Where Temple's bound loses for ¹Σ⁺ and ³Σ⁺ in two electrons on three charges 1/2 (line with spacings R and 2R, R = 5 bohr)

Two electrons move in the continuum around fixed point charges: X(1), X(2) and X(3) lie on a line in that order, with spacings R and 2R, where R = 5. In atomic units Ĥ = h₁ + h₂ + 1/r₁₂, with h = −∇²/2 − (1/2)/r_X(1) − (1/2)/r_X(2) − (1/2)/r_X(3). Energies omit the Coulomb energy among the centres, (1/4)/5 + (1/4)/10 + (1/4)/15 ≈ 0.092. The point group is C∞v, of whose rotations about the z axis only multiples of 45° are used to sort the states. In each of the sectors ¹Σ⁺ (totally symmetric) and ³Σ⁺, the levels are E₀ ≤ E₁ ≤ …, with each multiplet counted once. How is a trial function's residual spread over kinetic energy, and what does weighting it gain?

Bounds are rounded outwards (lower ones and ρ down, upper ones up), and gaps and percentages come from the printed numbers. Gaps, w and w·m are rounded up, and shares of ‖r‖² down.

Certified lower bounds on the levels of h include −0.2905 (1σ), −0.2187 (2σ) and −0.2063 (3σ). Their sums bound the levels of Ĥ, as the repulsion is positive. Bazley's projection, 1/r₁₂ ≥ (Q r₁₂ Q)⁻¹ with Q spanned by the pairs of 30 orbitals, restores part of it:

sector | some low configurations without repulsion | Bazley's E₀ ≥ | Bazley's E₁ ≥
¹Σ⁺ | (1σ)² −0.5810, 1σ 2σ −0.5092, 1σ 3σ −0.4968 | −0.4177 | −0.3671
³Σ⁺ | 1σ 2σ −0.5092, 1σ 3σ −0.4968, 2σ 3σ −0.4250 | −0.4175 | −0.3625

For a normalized ψ of K symmetrized correlated Gaussians, λ = ⟨Ĥ⟩ is an upper bound and r = (Ĥ − λ)ψ is the residual. If λ < ρ ≤ E₁, then (Ĥ − E₀)(Ĥ − ρ) ≥ 0, which gives Temple's E₀ ≥ λ − ‖r‖²/(ρ − λ). Even with half its kinetic energy, h is certified to stay above −0.46. So with T the electrons' kinetic energy and any s > 0, Ĥ + c ≥ (T + s)/2 for c = 0.92 + s/2. Dividing the product by Ĥ + c discounts the residual's short wavelengths, and gives the weighted bound E₀ ≥ λ − μ(ρ + c)/(ρ − λ) for a certified μ ≥ 2⟨r|(T + s)⁻¹|r⟩. Both norms are rounded up far enough to cover the rounding of λ.

Both norms come from m(t) = ⟨r|exp(−tT)|r⟩, in which kinetic energies above about 1/t are damped: ‖r‖² = m(0), and μ must be at least 2∫exp(−st)m(t)dt over t > 0. That integrand is convex, so trapezoids overestimate it, and any μ ≥ Σ w·m will do. The weight w is exp(−st) times the lengths of the intervals beside t, with 2/s for the unbounded one. Each sector's first table has m for several bases, and that sum for the largest, all rounded up. Its second compares some smaller bases' gaps with their error, estimated by the height δ of their λ above the best one.

¹Σ⁺ has ρ = −0.368, s = 0.2 and c = 1.02:

t | m, K = 16 | m, K = 64 | m, K = 256 | w | w·m
0 | 0.0172 | 0.00378 | 0.000546 | 2.00×10⁻⁵ | 1.10×10⁻⁸
2×10⁻⁵ | not computed | not computed | 8.83×10⁻⁵ | 0.000100 | 8.83×10⁻⁹
0.0001 | not computed | not computed | 2.61×10⁻⁵ | 0.000480 | 1.26×10⁻⁸
0.0005 | not computed | 0.00103 | 8.11×10⁻⁶ | 0.00190 | 1.55×10⁻⁸
0.002 | not computed | 0.000358 | 2.78×10⁻⁶ | 0.00950 | 2.65×10⁻⁸
0.01 | 0.00545 | 0.000109 | 8.25×10⁻⁷ | 0.0480 | 3.96×10⁻⁸
0.05 | 0.00145 | 2.89×10⁻⁵ | 2.26×10⁻⁷ | 0.189 | 4.28×10⁻⁸
0.2 | 0.000435 | 8.90×10⁻⁶ | 6.79×10⁻⁸ | 0.913 | 6.20×10⁻⁸
1 | 9.69×10⁻⁵ | 1.92×10⁻⁶ | 1.14×10⁻⁸ | 3.93 | 4.49×10⁻⁸
5 | 1.32×10⁻⁵ | 2.27×10⁻⁷ | 9.45×10⁻¹⁰ | 5.16 | 4.88×10⁻⁹

The sum is at most 2.69×10⁻⁷. With μ = 2.69×10⁻⁷ and λ = −0.41725163 the gap is 2.69×10⁻⁷·0.652/0.04925163 ≤ 0.00000357, against Temple's 0.000546/0.04925163 ≤ 0.0111. So E₀ ∈ [−0.41725520, −0.41725163].

K | λ | δ | ‖r‖² | μ | Temple gap/δ | weighted gap/δ
2 | −0.387 | 0.0303 | 0.0350 | 0.0366 | 61 | 41
4 | −0.407 | 0.0103 | 0.0376 | 0.0180 | 94 | 29
8 | −0.4140 | 0.00325 | 0.0268 | 0.00560 | 179 | 24
32 | −0.41713 | 0.000122 | 0.00849 | 0.000272 | 1416 | 30
64 | −0.417237 | 1.46×10⁻⁵ | 0.00378 | 3.49×10⁻⁵ | 5258 | 32

³Σ⁺ has ρ = −0.363, s = 0.2 and c = 1.02:

t | m, K = 16 | m, K = 64 | m, K = 256 | w | w·m
0 | 0.0157 | 0.00327 | 0.000427 | 2.00×10⁻⁵ | 8.54×10⁻⁹
2×10⁻⁵ | not computed | not computed | 4.24×10⁻⁵ | 0.000100 | 4.24×10⁻⁹
0.0001 | not computed | not computed | 1.13×10⁻⁵ | 0.000480 | 5.43×10⁻⁹
0.0005 | not computed | 0.000730 | 3.67×10⁻⁶ | 0.00190 | 6.98×10⁻⁹
0.002 | not computed | 0.000256 | 1.53×10⁻⁶ | 0.00950 | 1.46×10⁻⁸
0.01 | 0.00436 | 8.20×10⁻⁵ | 6.19×10⁻⁷ | 0.0480 | 2.98×10⁻⁸
0.05 | 0.00111 | 2.19×10⁻⁵ | 2.32×10⁻⁷ | 0.189 | 4.39×10⁻⁸
0.2 | 0.000312 | 6.28×10⁻⁶ | 7.66×10⁻⁸ | 0.913 | 7.00×10⁻⁸
1 | 6.71×10⁻⁵ | 1.25×10⁻⁶ | 1.27×10⁻⁸ | 3.93 | 5.00×10⁻⁸
5 | 1.06×10⁻⁵ | 1.47×10⁻⁷ | 1.12×10⁻⁹ | 5.16 | 5.78×10⁻⁹

The sum is at most 2.40×10⁻⁷. With μ = 2.40×10⁻⁷ and λ = −0.41708879 the gap is 2.40×10⁻⁷·0.657/0.05408879 ≤ 0.00000292, against Temple's 0.000427/0.05408879 ≤ 0.00790. So E₀ ∈ [−0.41709171, −0.41708879].

K | λ | δ | ‖r‖² | μ | Temple gap/δ | weighted gap/δ
1 | −0.372 | 0.0451 | 0.0355 | 0.0567 | 87 | 92
2 | −0.387 | 0.0301 | 0.0351 | 0.0365 | 49 | 33
4 | −0.407 | 0.0101 | 0.0376 | 0.0179 | 85 | 26
8 | −0.4139 | 0.00319 | 0.0268 | 0.00551 | 165 | 22
16 | −0.41652 | 0.000569 | 0.0157 | 0.00119 | 516 | 26

At most 2.72 m(t) of ‖r‖² can lie at kinetic energies T < 1/t, so the rest lies higher. That share is shown for the largest basis, using a lower bound on its ‖r‖². The table also gives the factors by which the error and the two norms fall as K grows, and the enclosure's width relative to the ionization energy (the ion's ground energy, from a separate trial function, less this level's upper bound: −0.290 + 0.417 = 0.127 for ¹Σ⁺, −0.290 + 0.417 = 0.127 for ³Σ⁺).

sector | share of ‖r‖² | K | δ falls by | μ by | ‖r‖² by | width | seconds for the largest basis
¹Σ⁺ | 1 − 2.72·2.61×10⁻⁵/0.000545 ≥ 86% at T > 10000 | 8 → 64 | 223 | 160 | 7.1 | 0.0028% | 48
³Σ⁺ | 1 − 2.72·4.24×10⁻⁵/0.000426 ≥ 72% at T > 50000 | 4 → 16 | 18 | 15 | 2.4 | 0.0023% | 48